A donor in a prolate valley and a magnetic field

The masses along x, y and z are 1, 1 and 2. In effective atomic units H = ½(p_x + A_x)² + ½(p_y + A_y)² + 0.25p_z² − 1/r, with A = 0.1(−y, x, 0) for a field B = 0.2. Enclose E, the second level with L_z = m = 0 and odd parity under z → −z, in the 3D continuum.

Bounds are rounded outwards (lower ones down, upper ones up). Gaps and percentages come from the printed numbers.

Without the attraction the spectrum starts at E₀ = 0.1, the lowest Landau level.

Lowering every inverse mass to 0.5 and dropping the harmonic term leaves a Coulomb level with n = 3, so E ≥ −1/(2·0.5·3²) ≥ −0.1112.

To prove E ≥ ε, show that H − ε has at most one negative eigenvalue. For a share t of the kinetic energy, write H − ε = [t(p² + λ²)/2 − 1/r] + W. The bracket is diagonal in the Sturmians, which are Coulomb functions with the common exponent λ and ⟨1/r⟩ = 1. Its entries are tλn − 1, with n = radial nodes + ℓ + 1, so only the first few are negative. W is a sum of squares ‖Xψ‖². Projecting each Xψ on a few Sturmians can only lower it, and leaves a finite matrix (Bazley–Fox).

Take t = 0.5, λ = 0.59 and ε = −0.0371, so that W = 0.25|p_x − ip_y − 0.1i(x − iy)|² + 0.0025(x² + y²) + 0.000075 in this sector, where |X|² means X†X. Drop the last term, which is positive. Let c₁ to c₈ be ψ's coefficients on (nℓ) = 2p, 3p, 4p, 4f, 5p, 5f, 6p, 6f. The bracket is nonnegative on all others, and on these it gives
  −0.41c₁² − 0.115c₂² + 0.18c₃² + 0.18c₄² + 0.475c₅² + 0.475c₆² + 0.77c₇² + 0.77c₈².
Projected on n ≤ 4, the term in |p_x − ip_y − 0.1i(x − iy)|² adds
  0.01593(c₁ + 1.089c₂ + 3.802c₃ + 0.6532c₄ − 4.589c₅ + 5.778c₆ + 0.8995c₇ − 1.442c₈)²
  + 0.1455(c₂ − 1.452c₃ + 1.706c₄ + 0.7238c₅ − 1.036c₆ − 0.1088c₇ + 0.1745c₈)².
The term in x² + y² adds
  0.07304(c₁ − (3/2)c₂ + (3√10/10)c₃ − (2√10/5)c₄ − (√5/10)c₅ + (√5/5)c₆)²
  + 0.1278(c₂ − (3√10/5)c₃ + (8√10/35)c₄ + (3√5/5)c₅ − (22√5/35)c₆ − (2√35/35)c₇ + (6√10/35)c₈)².
The sum has the diagonal −0.321, 0.342, 1.24, 0.794, 1.12, 1.43, 0.799, 0.845. Eliminating c₈ down to c₁ gives the pivots 0.845, 0.797, 1.33, 0.685, 0.691, 0.380, 0.012, −0.429. With only one negative pivot, E ≥ −0.0371.

Now every square is projected on n ≤ N + 1 and ℓ ≤ max ℓ + 1. The upper bound is Rayleigh–Ritz's on n ≤ N, with its own λ, and both are checked in interval arithmetic.
N | max ℓ | functions | λ | t | lower | upper | gap/binding | seconds, given λ
3 | 2 | 2 | 0.9 | 0.26 | −0.035 | 0.031 | 0.56 | 0.06
4 | 3 | 4 | 0.9 | 0.24 | −0.0223 | −0.0138 | 0.072 | 0.07
6 | 5 | 9 | 1 | 0.19 | −0.01869 | −0.01736 | 0.011 | 0.06
8 | 7 | 16 | 1.2 | 0.14 | −0.018249 | −0.018139 | 9.3e-4 | 0.05
11 | 10 | 30 | 1.2 | 0.14 | −0.0181822 | −0.0181704 | 1.0e-4 | 0.07
15 | 14 | 56 | 1.5 | 0.096 | −0.01817385 | −0.01817292 | 7.9e-6 | 0.08
21 | 18 | 108 | 2 | 0.056 | −0.018173101 | −0.018173031 | 5.9e-7 | 0.1
The binding energy obeys 0.118173031 ≤ E₀ − E ≤ 0.118173101, and relative gaps use its lower end. The earlier lower bounds fall short of the best upper one by 79% (heaviest mass) and 16% (the worked projection).

At N = 11 and ε = −0.0181822, W = 0.43|p_x − ip_y − 0.1i(x − iy)|² + 0.0007(x² + y²) + 0.18p_z² + 0.0033822. Without the term in |p_x − ip_y − 0.1i(x − iy)|², the bound is −0.095; without x² + y², the bound is −0.0243; without p_z², the bound is −0.14.

Keeping only the lowest angular momenta, at N = 11 and the same λ, with t searched afresh:
max ℓ | its weight in ψ at N = 21 (uncertified) | lower | upper
1 | 0.76102 | −0.030 | 0.020
3 | 0.23146 | −0.01851 | −0.0167
5 | 0.00696 | −0.018207 | −0.01800
7 | 5.2e-4 | −0.018184 | −0.018156

The best Ritz function's moments (uncertified) are ⟨1/r⟩ ≈ 0.204, ⟨x² + y²⟩ ≈ 8.38, ⟨z²⟩ ≈ 38.2, ⟨p_x² + p_y²⟩ ≈ 0.143 and ⟨p_z²⟩ ≈ 0.289.

Other levels, bounded the same way:
sector | level | lower | upper | level − E ≥ | ≤
m = 0, even in z | 1 | −0.61326 | −0.61324 | −0.59509 | −0.59506
m = −1, even in z | 1 | −0.17418 | −0.17417 | −0.15601 | −0.15599
m = −1, odd in z | 1 | −0.06582 | −0.06581 | −0.04765 | −0.04763
m = 0, odd in z | 1 | −0.15728 | −0.15727 | −0.13911 | −0.13909

Varying B:
B | E₀ | binding at least | at most
0.06 | 0.03 | 0.10208 | 0.10209
0.14 | 0.07 | 0.11271 | 0.11273
0.2 | 0.1 | 0.11817 | 0.11818
0.28 | 0.14 | 0.12391 | 0.12392